Hydrogen in a spherical cavity with a harmonic potential: hypervirial bounds

In atomic units, H = −½∇² − 1/r + 0.03125r² acts in the 3D continuum region r < 3, with ψ = 0 at r = 3. Use moments of the density to locate E, the lowest level with ℓ = 3, and its force on the wall at r = R = 3, meaning −∂E/∂R at fixed potential. Levels are counted within that sector.

Bounds, including intermediate ones, are rounded outwards (lower ones down, upper ones up), and the e at which the search starts is rounded down. Gaps come from the printed numbers.

With r = 3x and e = 18E, u = r × (radial function) obeys −u″ + Qu = eu, where Q = 12/x² − 6/x + (81/16)x². Let ∫u² dx = 1 and w = u′(1)². For g(0) = 0, the commutator with g∂ + ∂g gives ⟨Dg⟩ = g(1)w, where Dg = ½g‴ + 2(e − Q)g′ − Q′g. So
  g = x: w = 2e + 6⟨1/x⟩ − (81/4)⟨x²⟩
  g = x²: w = 4e⟨x⟩ − 24⟨1/x⟩ + 18 − (243/8)⟨x³⟩
  g = x³: w = 6e⟨x²⟩ − 45 + 30⟨x⟩ − (81/2)⟨x⁴⟩
  g = x⁴: w = 8e⟨x³⟩ − 60⟨x⟩ + 42⟨x²⟩ − (405/8)⟨x⁵⟩
  g = x⁵: w = 10e⟨x⁴⟩ − 66⟨x²⟩ + 54⟨x³⟩ − (243/4)⟨x⁶⟩
  g = x⁶: w = 12e⟨x⁵⟩ − 60⟨x³⟩ + 66⟨x⁴⟩ − (567/8)⟨x⁷⟩
  g = x⁷: w = 14e⟨x⁶⟩ − 39⟨x⁴⟩ + 78⟨x⁵⟩ − 81⟨x⁸⟩
  g = x⁸: w = 16e⟨x⁷⟩ + 90⟨x⁶⟩ − (729/8)⟨x⁹⟩
If Dg > 0 inside and g(1) ≤ 0, the two sides have opposite signs, so no level has that e. Dg is linear in e, so checking two energies excludes all between. The windows below are placed knowing the levels, from local-energy bounds.

The term 0.03125r² is at least 0. Removing the wall at r = 3 lowers every level, to the Coulomb level n = 3 + 1 = 4, so E ≥ −1²/(2·4²) = −0.03125. The search therefore starts at e = −1.

g = x − 2x² + x³ has g(1) = 0 and
  x·Dg = e(2x − 8x² + 6x³) + 54 − 81x + 30x² − (81/4)x³ + (243/4)x⁴ − (81/2)x⁵.
At e = −1 that is 54 − 83x + 38x² − (105/4)x³ + (243/4)x⁴ − (81/2)x⁵, whose coefficients of x^j(1 − x)^(5 − j) are 54, 187, 246, 519/4, 241/4, 3.
At e = 20 that is 54 − 41x − 130x² + (399/4)x³ + (243/4)x⁴ − (81/2)x⁵, which stays above 0.21 on 0 < x < 1, coming closest near x = 0.86.
This excludes −1 ≤ e ≤ 20.

g = x − 4x³ + 3x⁴ has g(1) = 0 and
  x·Dg = e(2x − 24x³ + 24x⁴) + 6 + 180x − 300x² + (423/4)x³ + 162x⁵ − (1215/8)x⁶.
At e = 20 that is 6 + 220x − 300x² − (1497/4)x³ + 480x⁴ + 162x⁵ − (1215/8)x⁶, which stays above 5.9 on 0 < x < 1, coming closest near x = 0.
At e = 26 that is 6 + 232x − 300x² − (2073/4)x³ + 624x⁴ + 162x⁵ − (1215/8)x⁶, which stays above 1.4 on 0 < x < 1, coming closest near x = 0.75.
This excludes 20 ≤ e ≤ 26.

g = 3x − 23x² + 76x³ − 121x⁴ + 90x⁵ − 25x⁶ has g(1) = 0 and
  x·Dg = e(6x − 92x² + 456x³ − 968x⁴ + 900x⁵ − 300x⁶) + 570 − 3834x + 9540x² − (44331/4)x³ + (56469/8)x⁴ − 4728x⁵ + (49005/8)x⁶ − (10935/2)x⁷ + (14175/8)x⁸.
At e = 26 that is 570 − 3678x + 7148x² + (3093/4)x³ − (144875/8)x⁴ + 18672x⁵ − (13395/8)x⁶ − (10935/2)x⁷ + (14175/8)x⁸, which stays above 3.4 on 0 < x < 1, coming closest near x = 0.45.
At e = 34 that is 570 − 3630x + 6412x² + (17685/4)x³ − (206827/8)x⁴ + 25872x⁵ − (32595/8)x⁶ − (10935/2)x⁷ + (14175/8)x⁸, which stays above 0.73 on 0 < x < 1, coming closest near x = 0.71.
This excludes 26 ≤ e ≤ 34.

g = 9x − 118x² + 663x³ − 2016x⁴ + 3512x⁵ − 3483x⁶ + 1824x⁷ − 391x⁸ has g(1) = 0 and
  x·Dg = e(18x − 472x² + 3978x³ − 16128x⁴ + 35120x⁵ − 41796x⁶ + 25536x⁷ − 6256x⁸) + 2886 − 31959x + 140850x² − (1266585/4)x³ + (1608849/4)x⁴ − (655731/2)x⁵ + 244332x⁶ − 248544x⁷ + (1974861/8)x⁸ − 147744x⁹ + (285039/8)x¹⁰.
At e = 56 that is 2886 − 30951x + 114418x² − (375513/4)x³ − (2003823/4)x⁴ + (3277709/2)x⁵ − 2096244x⁶ + 1181472x⁷ − (827827/8)x⁸ − 147744x⁹ + (285039/8)x¹⁰, which stays above 0.8 on 0 < x < 1, coming closest near x = 0.56.
At e = 68 that is 2886 − 30735x + 108754x² − (184569/4)x³ − (2777967/4)x⁴ + (4120589/2)x⁵ − 2597796x⁶ + 1487904x⁷ − (1428403/8)x⁸ − 147744x⁹ + (285039/8)x¹⁰, which stays above 0.13 on 0 < x < 1, coming closest near x = 0.50.
This excludes 56 ≤ e ≤ 68.

Local-energy bounds show that the lowest level is the only one between e = 34 and 56, with the next Δ ≈ 57.2 higher. For each degree of g, linear programs extend chains of excluded windows inwards from those two values until the steps become small, each aimed part of the way to the known level and checked exactly. On what is left, any g with g(1) = 1 puts w between the extremes of Dg.
degree | new windows | e ≥ | e ≤ | gap/Δ | w ≥ | w ≤ | seconds
4 | 0 | 34 | 56 | 0.38 | 66 | 114 | 0.06
6 | 1 | 36 | 56 | 0.35 | 72 | 114 | 0.1
8 | 9 | 39.8 | 44.1 | 0.075 | 79.2 | 88.0 | 0.3
10 | 12 | 41.86 | 42.51 | 0.011 | 83.4 | 84.9 | 0.4
12 | 14 | 42.019 | 42.081 | 0.0011 | 83.79 | 83.93 | 0.6
14 | 15 | 42.0607 | 42.0653 | 8.0e-5 | 83.8836 | 83.8932 | 0.8
The best of these give 2.33670 ≤ E ≤ 2.33697, and the force w/(2R³) = w/54 lies between 1.55340 and 1.55358.

The eigenfunction has e ≈ 42.06, ⟨1/x⟩ ≈ 1.550, ⟨x⟩ ≈ 0.6739 and ⟨x²⟩ ≈ 0.4709 (uncertified), so the first relation reads w ≈ 84.12 + 9.30 − 9.54 ≈ 83.9.